A bulk donor with uniaxial chiral spin–orbit coupling, in a Zeeman field

In effective atomic units, H = ½p² + (σ_xp_x + σ_yp_y) + 0.2σ_zp_z − 0.2σ_z − 1/r, with Pauli matrices σ. Enclose E, the second level with J_z = L_z + σ_z/2 = 1/2, in the 3D continuum.

Bounds, including intermediate ones, are rounded outwards (lower ones down, upper ones up). Gaps and percentages come from the printed numbers.

Without the attraction, H₀ has the lowest band ½p² − √(p_x² + p_y² + (0.2p_z − 0.2)²). At its minimum the spin makes an angle with the field whose cosine is 5/24, and the energy is E₀ = −1²/2 − 0.2²/1.92 = −25/48.

Giving 0.165p² to the attraction puts its second level in this sector, n = 2, at −0.125/0.33. Then the band of H₀ − 0.165p² starts at −1²/1.34 − 0.67·0.2²/1.92 ≥ −0.7603. Together, E ≥ −1.1391.

To prove E ≥ ε, show that H − ε has at most one negative eigenvalue. For a share t of the kinetic energy, write H − ε = [t(p² + λ²)/2 − 1/r] + W. The bracket is diagonal in the Sturmians, which are Coulomb functions with the common exponent λ and ⟨1/r⟩ = 1, here times i^ℓ. Its entries are tλn − 1, with n = radial nodes + ℓ + 1, so only the first few are negative. If W ≥ 0, then W ≥ WP(PWP)⁻¹PW for any projector P (Aronszajn), and with P on a few Sturmians that leaves a finite matrix.

Now P takes all Sturmians with n ≤ N. The upper bound is Rayleigh–Ritz's in the same shells, with its own λ, and both are checked in interval arithmetic.
N | functions | λ | t | lower | upper | gap/binding | seconds, given λ
2 | 4 | 1.4 | 0.28 | −0.99 | −0.32 | 3.1 | 0.009
3 | 9 | 1.4 | 0.22 | −0.88 | −0.59 | 1.4 | 0.01
5 | 25 | 1.2 | 0.19 | −0.775 | −0.706 | 0.32 | 0.01
7 | 49 | 1.2 | 0.17 | −0.7422 | −0.7287 | 0.063 | 0.01
10 | 100 | 1.2 | 0.164 | −0.73433 | −0.73346 | 0.0041 | 0.03
14 | 196 | 1.2 | 0.16 | −0.7338815 | −0.7338669 | 6.9e-5 | 0.04
20 | 400 | 1.2 | 0.16 | −0.733874331 | −0.733874310 | 9.9e-8 | 0.2
The binding energy obeys 0.213040976 ≤ E₀ − E ≤ 0.213040998, and relative gaps use its lower end. The earlier lower bound falls short of the best upper one by 190% (shared kinetic energy).

Keeping only the lowest angular momenta, at N = 14 and the same λ, with t searched afresh:
max ℓ | its weight in ψ at N = 20 (uncertified) | lower | upper
0 | 0.2073 | −1.18 | −0.32
1 | 0.3309 | −1.00 | −0.644
2 | 0.2005 | −0.87 | −0.692
3 | 0.1437 | −0.816 | −0.718
4 | 0.0636 | −0.771 | −0.7252

The best Ritz function's moments (uncertified) are ⟨1/r⟩ ≈ 0.388, ⟨r⟩ ≈ 3.25, ⟨σ_xp_x + σ_yp_y⟩ ≈ −0.946, ⟨σ_zp_z⟩ ≈ −0.0808 and ⟨σ_z⟩ ≈ 0.294.

Other levels, bounded the same way:
sector | level | lower | upper | level − E ≥ | ≤
J_z = −1/2 | 1 | −1.19431 | −1.19430 | −0.46044 | −0.46042
J_z = 3/2 | 1 | −0.88753 | −0.88752 | −0.15366 | −0.15364
J_z = −3/2 | 1 | −0.85937 | −0.85935 | −0.12550 | −0.12547
J_z = 1/2 | 1 | −1.29760 | −1.29759 | −0.56373 | −0.56371

Varying a factor on the coupling:
factor | E₀ | binding at least | at most
0.3 | −0.2018 | 0.14868 | 0.14869
0.7 | −0.2875 | 0.21164 | 0.21166
1 | −25/48 | 0.21304 | 0.21305
1.4 | −0.9906 | 0.21580 | 0.21582